Quantum energy of scalar vibrations on the medial trellis lattice with two types of bond at T = 1/4

The infinite medial trellis lattice has sites A to E in each cell (r₁,r₂). With a bare letter meaning cell 0, the bonds of type 1 are the translates of A–B, A–B(1,0), A–D(1,−1), A–E(0,−1), B–C, B–C(−1,0), C–D and C–E; those of type 2 are the translates of D–E and D–E(−1,0). Each site has one displacement u, with mass 1 on A, C, D, E and 4 on B. Bonds have energy ½κ(u − u′)², with κ = 1 on type 1 and 2 on type 2. With ħ and Boltzmann's constant 1, bound W, the excess of the quantum over the classical mean energy per mode.

Bounds are rounded outwards (lower ones down, upper ones up), and the gaps between them come from the printed numbers.

W is the mean of g = T(y coth y − 1), y = 2√x, over the eigenvalues x = ω² of D, the matrix of force constants with each row divided by the mass of its site. As a sum of 2Tx/(x + ν²) over Matsubara frequencies ν, g(x) has derivatives of alternating sign. The absolute entries of D map the site weights (1, 1, 1, 2, 2) to (10, 2, 10, 22, 22), at most 11 times as much, so x ≤ 11.

Each of the two sites A and C has two springs of 1 to mass 4 and two springs of 1 to mass 1, so Dᵢᵢ = 4 and (D²)ᵢᵢ = 4² + 2×1/4 + 2×1 = 37/2.
Site B has four springs of 1 to mass 1, so Dᵢᵢ = 1 and (D²)ᵢᵢ = 1² + 4×1/4 = 2.
Each of the two sites D and E has two springs of 2 to mass 1 and two springs of 1 to mass 1, so Dᵢᵢ = 6 and (D²)ᵢᵢ = 6² + 2×4 + 2×1 = 46.

For k = 0, 1, …, the moments mₖ = ⟨xᵏ⟩ begin 1, 21/5, 131/5, 192, 7704/5, 131007/10, 1157179/10, 10487323/10. The means of (11 − x)xᵏ begin 34/5, 20, 481/5, 2856/5, 38481/10, 141949/5.

A Gauss, Radau or Lobatto rule replaces the spectrum by a few weighted nodes with the same moments up to order K, fixing none, one or both ends of x's range as nodes. The others are the roots of a polynomial that is orthogonal under the weight which vanishes at those ends. The rule integrates a Hermite interpolant of g, whose remainder has one sign, so rules with a node at 0 give lower bounds and the others upper bounds.
K = 1: Lobatto gives (34/55) g(0) + (21/55) g(11), so W ≥ 0.537.
   Gauss gives g(21/5), so W ≤ 0.776.
K = 2: Radau gives (214/655) g(0) + (441/655) g(131/21), so W ≥ 0.672.
   Radau gives (578/685) g(50/17) + (107/685) g(11) ≈ 0.5141 + 0.2200, so W ≤ 0.735.
K = 3: Lobatto gives 0.2402 g(0) + 0.671729 g(481/100) + 0.08809 g(11) ≈ 0 + 0.56890 + 0.12406, so W ≥ 0.692.
   Gauss, from the roots of 214x² − 2049x + 2999, gives 0.5984 g(1.803) + 0.4016 g(7.772) ≈ 0.2559 + 0.4594, so W ≤ 0.716.
K = 4: Radau, from the roots of 2999x² − 36024x + 87624, gives 0.1700 g(0) + 0.564898 g(3.38793) + 0.265091 g(8.62408) ≈ 0 + 0.379321 + 0.322977, so W ≥ 0.7022.
   Radau, from the roots of 6354x² − 49004x + 54239, gives 0.47990 g(1.3395) + 0.46765 g(6.3728) + 0.052449 g(11) ≈ 0.1632 + 0.4734 + 0.0739, so W ≤ 0.7105.
K = 5: Lobatto, from the roots of 108478x² − 1100628x + 2195889, gives 0.1389 g(0) + 0.4927 g(2.729) + 0.33405 g(7.4168) + 0.03433 g(11) ≈ 0 + 0.2849 + 0.3714 + 0.0483, so W ≥ 0.7046.
   Gauss, from the roots of 148970x³ − 2222586x² + 8499951x − 6070281, gives 0.3602 g(0.9232) + 0.4585 g(4.798) + 0.1813 g(9.198) ≈ 0.0906 + 0.3877 + 0.2296, so W ≤ 0.7079.
K = 6: Radau, from the roots of 1734366x³ − 28884070x² + 135090237x − 158555691, gives 0.094232 g(0) + 0.3663 g(1.777) + 0.38744 g(5.470) + 0.15198 g(9.407) ≈ 0 + 0.1549 + 0.3563 + 0.1951, so W ≥ 0.7063.
   Radau, from the roots of 4193836x³ − 56994534x² + 196287166x − 123292393, gives 0.324126 g(0.80524) + 0.440289 g(4.3058) + 0.217466 g(8.479) + 0.0181192 g(11) ≈ 0.07266 + 0.34696 + 0.26226 + 0.02552, so W ≤ 0.7074.

Gaps are relative to the last row's midpoint, W ≈ 0.707, and some odd K are skipped.
K | W ≥ | W ≤ | gap/W
6 | 0.7063 | 0.7074 | 0.16%
7 | 0.70663 | 0.70707 | 0.062%
8 | 0.70684 | 0.70700 | 0.023%
10 | 0.706907 | 0.706931 | 0.0034%
12 | 0.7069164 | 0.7069197 | 0.00047%
14 | 0.70691781 | 0.70691831 | 7.1×10⁻⁵%
These rules and 20 exact moments took 0.2 s. The Wigner–Kirkwood series begins 7/5 − 524/225 + 2048/315 − 54784/2625 ≈ −15.30, with growing terms. At K = 8, knowing only x ≤ 22 gives W ≤ 0.70703, and having no ceiling W ≤ 0.70707, which multiply the gap by 1.2 and 1.4.

Taking diagonal elements on C alone, with moments 1, 4, 37/2, 185/2, 1973/4, 2791, …, bounds its kinetic energy per coordinate: 0.488278635 ≤ ⟨p²/2m⟩ ≤ 0.488278724, where classically it is 1/8.